Order of two Bloch levels at Γ in a square lattice with plane group p4gm

A particle in the infinite continuum has H = −∇² + V, with

V = 0.2 C₁ − 0.4 C₂ + 0.4 C₃
C₁ = cos 2x + cos 2y
C₂ = sin 2x sin y − sin x sin 2y
C₃ = cos 2x cos 2y

Lengths are in units of a/2π and energies of (2πħ/a)²/2m, for a square of side a. Reciprocal vectors G = (h, j) have integer entries, and |G|² = h² + j².

At Bloch vector k = (0, 0), sector A is even under (x, y) → (−y + π, −x + π), and odd under (−x + π, y + π). Sector B is odd under (−x + π, y + π) and (y + π, x + π). Bound their lowest levels, E_A and E_B, and Δ = E_B − E_A.

Bounds are rounded outwards (lower ones down, upper ones up). Percentages, and bounds on Δ for this V, come from the printed numbers.

Term by term V ≥ −(0.2×2 + 0.4×2 + 0.4×1) = −1.6, and subdividing the cell proves V ≥ v = −0.712.

Sector A has symmetrized waves of kinetic energy 1, 2, 5, …, of which eight are needed.

function | kinetic energy t | mean square
f₁ = cos x − cos y | 1 | 1
f₂ = sin x sin y | 2 | 1/4
f₃ = cos 2x cos y − cos x cos 2y | 5 | 1/2
f₄ = sin 2x sin 2y | 8 | 1/4
f₅ = cos 3x − cos 3y | 9 | 1
f₆ = sin 3x sin y + sin x sin 3y | 10 | 1/2
f₇ = cos 3x cos 2y − cos 2x cos 3y | 13 | 1/2
f₈ = sin 3x sin 3y | 18 | 1/4

C₁f₁ = (1/2) f₁ − f₃ + (1/2) f₅
C₂f₁ = f₂ − f₄ + (1/2) f₆
C₃f₁ = −(1/2) f₃ + (1/2) f₇
Vf₁ = 0.1 f₁ − 0.4 f₂ − 0.4 f₃ + 0.4 f₄ + 0.1 f₅ − 0.2 f₆ + 0.2 f₇
C₁f₂ = −f₂ + (1/2) f₆
C₂f₂ = (1/4) f₁ + (1/4) f₃ − (1/4) f₅ + (1/4) f₇
C₃f₂ = (1/4) f₂ − (1/4) f₆ + (1/4) f₈
Vf₂ = −0.1 f₁ − 0.1 f₂ − 0.1 f₃ + 0.1 f₅ − 0.1 f₇ + 0.1 f₈

So f₁ has energy θ = 1 + 0.1 = 1.1, and squared couplings (after normalization) w₂ = 0.4²/4 = 0.04, w₃ = 0.4²/2 = 0.08, w₄ = 0.4²/4 = 0.04, w₅ = 0.1² = 0.01, w₆ = 0.2²/2 = 0.02 and w₇ = 0.2²/2 = 0.02. Orthogonal to f₁ and f₂, H ≥ t + v ≥ 5 − 0.712 = 4.288. So E = 1.011 is a lower bound if the Schur complement of H − E on f₁ and f₂ is nonnegative. Each other function lowers that by at most the product of its couplings over t + v − E, which leaves [[a, b], [b, c]], with
a = 0.089 − 0.08/3.277 − 0.04/6.277 − 0.01/7.277 − 0.02/8.277 − 0.02/11.277 ≥ 0.0526
c = 0.22225 − 0.005/3.277 − 0.01/7.277 − 0.005/11.277 − 0.0025/16.277 ≥ 0.2187
|b| = |−0.1 − 0.02/3.277 − 0.01/7.277 + 0.01/11.277| ≤ 0.1066
As a > 0 and ac ≥ b², E_A ≥ 1.011. From above, f₁ + u f₂ has energy (1.1 − 0.2 u + 0.475 u²)/(1 + 0.25 u²), and u = 0.47 gives E_A ≤ 1.053.

Sector B starts at t = 1, 5, 9, …, of which eight are needed.

function | t | mean square
g₁ = cos x + cos y | 1 | 1
g₂ = cos 2x cos y + cos x cos 2y | 5 | 1/2
g₃ = cos 3x + cos 3y | 9 | 1
g₄ = sin 3x sin y − sin x sin 3y | 10 | 1/2
g₅ = cos 3x cos 2y + cos 2x cos 3y | 13 | 1/2
g₆ = cos 4x cos y + cos x cos 4y | 17 | 1/2
g₇ = sin 4x sin 2y − sin 2x sin 4y | 20 | 1/2
g₈ = cos 4x cos 3y + cos 3x cos 4y | 25 | 1/2

C₁g₁ = (1/2) g₁ + g₂ + (1/2) g₃
C₂g₁ = (1/2) g₄
C₃g₁ = (1/2) g₂ + (1/2) g₅
Vg₁ = 0.1 g₁ + 0.4 g₂ + 0.1 g₃ − 0.2 g₄ + 0.2 g₅
C₁g₂ = (1/2) g₁ + (1/2) g₂ + (1/2) g₅ + (1/2) g₆
C₂g₂ = −(1/2) g₄ + (1/4) g₇
C₃g₂ = (1/4) g₁ + (1/4) g₃ + (1/4) g₆ + (1/4) g₈
Vg₂ = 0.2 g₁ + 0.1 g₂ + 0.1 g₃ + 0.2 g₄ + 0.1 g₅ + 0.2 g₆ − 0.1 g₇ + 0.1 g₈

Here θ = 1 + 0.1 = 1.1, and w₂ = 0.4²/2 = 0.08, w₃ = 0.1² = 0.01, w₄ = 0.2²/2 = 0.02 and w₅ = 0.2²/2 = 0.02. Keeping g₁ and g₂, with E = 1.0744 below 9 − 0.712:
a = 0.0256 − 0.01/7.2136 − 0.02/8.2136 − 0.02/11.2136 ≥ 0.01999
c = 2.0128 − 0.01/7.2136 − 0.02/8.2136 − 0.005/11.2136 − 0.02/15.2136 − 0.005/18.2136 − 0.005/23.2136 ≥ 2.00672
|b| = |0.2 − 0.01/7.2136 + 0.02/8.2136 − 0.01/11.2136| ≤ 0.20016
As a > 0 and ac ≥ b², E_B ≥ 1.0744. From above, g₁ + u g₂ has energy (1.1 + 0.4 u + 2.55 u²)/(1 + 0.5 u²), and u = −0.1 gives E_B ≤ 1.0801.

So far 0.0214 ≤ Δ ≤ 0.0691, which already puts A lower. Now let P project on a sector's n functions of least kinetic energy, listed above or not. Ritz's upper bound ignores the rest. Schur's lower bound keeps the couplings to them, but lowers V to −0.712 among them. Aronszajn's lowers W = V + 0.712 ≥ 0 to WP(PWP)⁻¹PW, and also bounds the second level, which Temple's inequality needs.

sector | n | Ritz (upper) | Schur | Aronszajn | Temple | (upper − best lower)/splitting | time
A | 1 | 1.10 | 0.94 | 0.96 | 0.46 | 249% | 2 ms
A | 3 | 1.030 | 1.017 | 1.018 | 0.935 | 21% | 2 ms
A | 7 | 1.01884 | 1.01872 | 1.01872 | 1.01685 | 0.21% | 2 ms
A | 16 | 1.01873140 | 1.01873139 | 1.01873139 | 1.01873106 | 1.8×10⁻⁵% | 3 ms
B | 1 | 1.100 | 1.069 | 1.070 | 1.060 | 53% | 2 ms
B | 3 | 1.0791 | 1.0745 | 1.0746 | 1.0686 | 8.0% | 2 ms
B | 7 | 1.0748722 | 1.0748694 | 1.0748694 | 1.0748549 | 0.0050% | 2 ms
B | 16 | 1.07486949 | 1.07486948 | 1.07486948 | 1.07486948 | 1.8×10⁻⁵% | 2 ms

Hence 0.05613808 ≤ Δ ≤ 0.05613810, and A is lower. Among all the levels at this k (uncertified), E_A is band 4 and E_B is band 5.

First-order perturbation theory gives Δ = 0, missing the splitting. Second order gives 1.1 − 0.04/1 − 0.08/4 − 0.04/7 − 0.01/8 − 0.02/9 − 0.02/12 ≈ 1.029147 for A, which is provably too high, by about 19% of |Δ|. For B it gives 1.1 − 0.08/4 − 0.01/8 − 0.02/9 − 0.02/12 ≈ 1.074861, which is provably too low, by about 0.015% of |Δ|.

With λV in place of V, the two unrounded second-order sums predict Δ ≈ 0.04571 λ².

λ | predicted | certified Δ
−1 | 0.0457 | [0.0343, 0.0344]
0.25 | 0.00286 | [0.00304, 0.00305]
0.5 | 0.0114 | [0.0128, 0.0129]
1 | 0.0457 | [0.0561, 0.0562]
2 | 0.183 | [0.233, 0.234]
4 | 0.731 | [0.755, 0.756]